LiHe₂⁶⁺ as a scalene triangle: a lower bound from the local energy of a combination of Slater functions

An electron moves around these fixed nuclei, with positions (x, y, z) in bohr:
  1: charge 3 at (−0.14, 0.1, 0)
  2: charge 2 at (−0.01, −0.31, 0)
  3: charge 2 at (0.48, −0.03, 0)
E is the ground-state energy. In atomic units, without the constant repulsion between the nuclei, H = −∇²/2 + V, where V is the sum over the nuclei of −(charge)/(distance from the nucleus). Write Δ for ∇².
A variational calculation with many Gaussians gives E ≈ −12.595 (computed). The task is to prove a lower bound without a basis set.

Terms that are alike share a coefficient, and are written as sums:
  Σ is over all the nuclei
  Σ_A is over nucleus 1
  Σ_B is over nucleus 2
  Σ_C is over nucleus 3
  Σ_L is over the pair (2, 3), 0.56 apart
  Σ_M is over the pair (1, 3), 0.63 apart
Inside a sum, a is the electron's distance from the first nucleus and b from the second. So |∇a| = 1 and Δa = 2/a, and c = ∇a·∇b is the cosine of the angle between the directions to the two nuclei. Also r² = x² + y² + z².

For a positive function P, which may have cusps but no kink across a surface, the local energy of φ = P is
  W = Hφ/φ = V − ΔP/(2P).
For any state ψ, integration by parts gives ⟨ψ|H − W|ψ⟩ = ∫|∇ψ − ψ∇φ/φ|²/2 ≥ 0, so E ≥ inf W (Barta's inequality). If P is a linear combination of fixed functions, W ≥ a given bound is one linear constraint on the coefficients for each point, so the best bound comes from linear programs, and needs no integrals. Only a few constraints are active. Adding a multiple of f to P changes W at the rate ((V − W)f − Δf/2)/P. The sum of these rates, weighted by the active constraints' Lagrange multipliers, is the rate at which the best bound starts to change, so it gives the coefficient's sign. The exception is an f that outgrows P far away, as a negative coefficient would then make P negative. Limits are for ε → 0⁺. Where W diverges, the constraint is that its leading coefficient is not negative, and the rates are those of that coefficient. The rates use the printed coefficients. Multipliers and optimized values are only computed. The multipliers add up to 1, apart from those where W diverges, and negligible ones are left out. “Proved” means that P > 0 and W ≥ the bound were verified for all configurations by interval arithmetic on boxes, with 1/r as a coordinate far away, and with each pole bounded through its coefficient. Proved bounds are rounded down, and the gaps and their percentages come from the bounds and E as printed.

Far away, W tends to −k²/2 if P falls off as exp(−kr), so the bound can only approach E if k ≤ √(−2E) ≈ 5.02. Start with equal orbitals on all the nuclei, P = Σ(exp(−4.7a)). At a nucleus, W has a pole with coefficient 4.7/P minus the charge. For one nucleus of each kind:
  nucleus 1: P ≈ 1.183, coefficient 0.973
  nucleus 2: P ≈ 1.203, coefficient 1.907
  nucleus 3: P ≈ 1.121, coefficient 2.193
No pole is negative, and E ≥ −18.5 is proved, which leaves a gap of 5.9 to the computed E. W is lowest at (0.09, −0.02, 0), 0.26 from nucleus 1, which is constraint (1).

Each new term comes from a scan of simple ones, with exponents and constants sized from the variational calculation. Every candidate in turn is added, with all the coefficients roughly optimized, and is set aside if that fails or makes them very large. One of the rest is picked by how close its bound comes to the computed E, with a penalty for a long formula. The other candidates shown are sampled afterwards, favouring those that gain, but leaving out any that beat it or nearly tie. Pairs of the candidates shown are tried too, though some may be skipped. A pair is kept only if it looks clearly better than those tried that include the term picked and have no tiny coefficient. These tries are reported only when they are adopted.

Round 1. About 140 candidates are tried for a term βf, including these:
  f = Σ_C(a² exp(−15a)), Δf = Σ_C((6 − 90a + 225a²) exp(−15a)).
  f = Σ_M((b − a) exp(−4.7b)), Δf = Σ_M((−2/a + 2/b − 9.4(b − a)/b + 9.4(c − 1) + 22.09(b − a)) exp(−4.7b)).
  f = exp(−4.7√(0.1 + r²)), Δf = (22.09r²/(0.1 + r²) + 4.7r²/((0.1 + r²)√(0.1 + r²)) − 14.1/√(0.1 + r²)) exp(−4.7√(0.1 + r²)).
  f = Σ_A(a² exp(−15a)), Δf = Σ_A((6 − 90a + 225a²) exp(−15a)).
  f = Σ_C(a exp(−15a)), Δf = Σ_C((2/a − 60 + 225a) exp(−15a)).
  f = exp(−6√(0.1 + r²)), Δf = (36r²/(0.1 + r²) + 6r²/((0.1 + r²)√(0.1 + r²)) − 18/√(0.1 + r²)) exp(−6√(0.1 + r²)).
With all the coefficients optimized again:
  f | rate at (1) | best β | bound
  Σ_C(a² exp(−15a)) | −0.014 | −35 | −18.0
  Σ_M((b − a) exp(−4.7b)) | 2.2 | 0.91 | −17.3
  exp(−4.7√(0.1 + r²)) | 4.7 | 1.4 | −15.5
  Σ_A(a² exp(−15a)) | 0.023 | 15 | −18.3
  Σ_C(a exp(−15a)) | −0.076 | −7.4 | −18.1
  exp(−6√(0.1 + r²)) | 4.1 | 2.8 | −15.1
Keep exp(−6√(0.1 + r²)), so that P = Σ(exp(−4.7a)) + β exp(−6√(0.1 + r²)).
With β = 2.8, E ≥ −15.1 is proved, which leaves a gap of 2.5.
At the optimum, the active constraints are:
  (1) (0.27, −0.22, 0), 0.28 from nucleus 3: multiplier 0.96
  (2) (−0.11, 0.06, 0), 0.050 from nucleus 1: multiplier 0.04

Round 2. About 130 candidates are tried for a term γf, including these:
  f = Σ_L((a + b) exp(−2.35a − 2.35b)), Δf = Σ_L((2/a − 4.7(a + b)/a + 2/b − 4.7(a + b)/b − 9.4(1 + c) + 11.045(1 + c)(a + b)) exp(−2.35a − 2.35b)). It outgrows P far away, so γ ≥ 0.
  f = Σ_B(a³ exp(−4.7a)), Δf = Σ_B((12a − 37.6a² + 22.09a³) exp(−4.7a)). It outgrows P far away, so γ ≥ 0.
  f = Σ_L(exp(−2.35a − 4.7b)), Δf = Σ_L((−4.7/a − 9.4/b + 5.5225(5 + 4c)) exp(−2.35a − 4.7b)).
  f = Σ_L(exp(−3a − 3b)), Δf = Σ_L((−6/a − 6/b + 18 + 18c) exp(−3a − 3b)).
  f = Σ_L((a − b)² exp(−2.35a − 2.35b)), Δf = Σ_L((4(a − b)/a − 4.7(a − b)²/a − 4(a − b)/b − 4.7(a − b)²/b + 4(1 − c) + 11.045(1 + c)(a − b)²) exp(−2.35a − 2.35b)).
With all the coefficients optimized again:
  f | rates at (1), (2) | weighted sum | best γ | bound
  Σ_L((a + b) exp(−2.35a − 2.35b)) | −0.0057, −3.5 | −0.15 | no gain (meaning under about 1% of what is left to gain)
  Σ_B(a³ exp(−4.7a)) | −0.17, −0.38 | −0.18 | no gain
  Σ_L(exp(−2.35a − 4.7b)) | 2.8, −1.0 | 2.6 | 0.22 | −14.79
  Σ_L(exp(−3a − 3b)) | 3.6, −2.0 | 3.4 | 0.26 | −14.71
  Σ_L((a − b)² exp(−2.35a − 2.35b)) | −1.3, −0.23 | −1.3 | −1.1 | −14.41
Keep Σ_L((a − b)² exp(−2.35a − 2.35b)), so that P = Σ(exp(−4.7a)) + β exp(−6√(0.1 + r²)) + γ Σ_L((a − b)² exp(−2.35a − 2.35b)).
With γ = −1 and β = 2.6, E ≥ −14.43 is proved, which leaves a gap of 1.8.
At the optimum, the active constraints are:
  (1) (−0.26, −0.15, 0), 0.28 from nucleus 1: multiplier 0.8
  (2) (−0.11, 0.04, 0), 0.067 from nucleus 1: multiplier 0.15
  (3) (0.17, −0.05, 0.54), 0.62 from nucleus 3: multiplier 0.05

Round 3. So far k = 4.7. Try other values in P = Σ(exp(−ka)) + β exp(−6√(0.1 + r²)) + γ Σ_L((a − b)² exp(−0.5ka − 0.5kb)), optimizing the coefficients for each:
  k = 3.6: −20.57
  k = 4: −16.76
  k = 4.3: −15.40
  k = 4.7: −14.41
  k = 5: −14.97
So k stays at 4.7.

So far, P = Σ(exp(−4.7a)) + 2.6 exp(−6√(0.1 + r²)) − Σ_L((a − b)² exp(−2.35a − 2.35b))
gives E ≥ −14.43. The gap is 15% of the binding energy, −E.

The search went further. Those steps are left out, as each gained little or was not proved, but they did lead to a better bound. The best one proved is E ≥ −14.08, which leaves a gap of 1.5, and comes from
  P = Σ(exp(−4.7a)) + 3 exp(−6√(0.1 + r²)) − 1.7 Σ_L((a − b)² exp(−2.35a − 2.35b)) − 0.5 Σ_L(exp(−4.7a − 2.35b)) − 0.3 Σ_C(exp(−4.7a)/(1 + a)).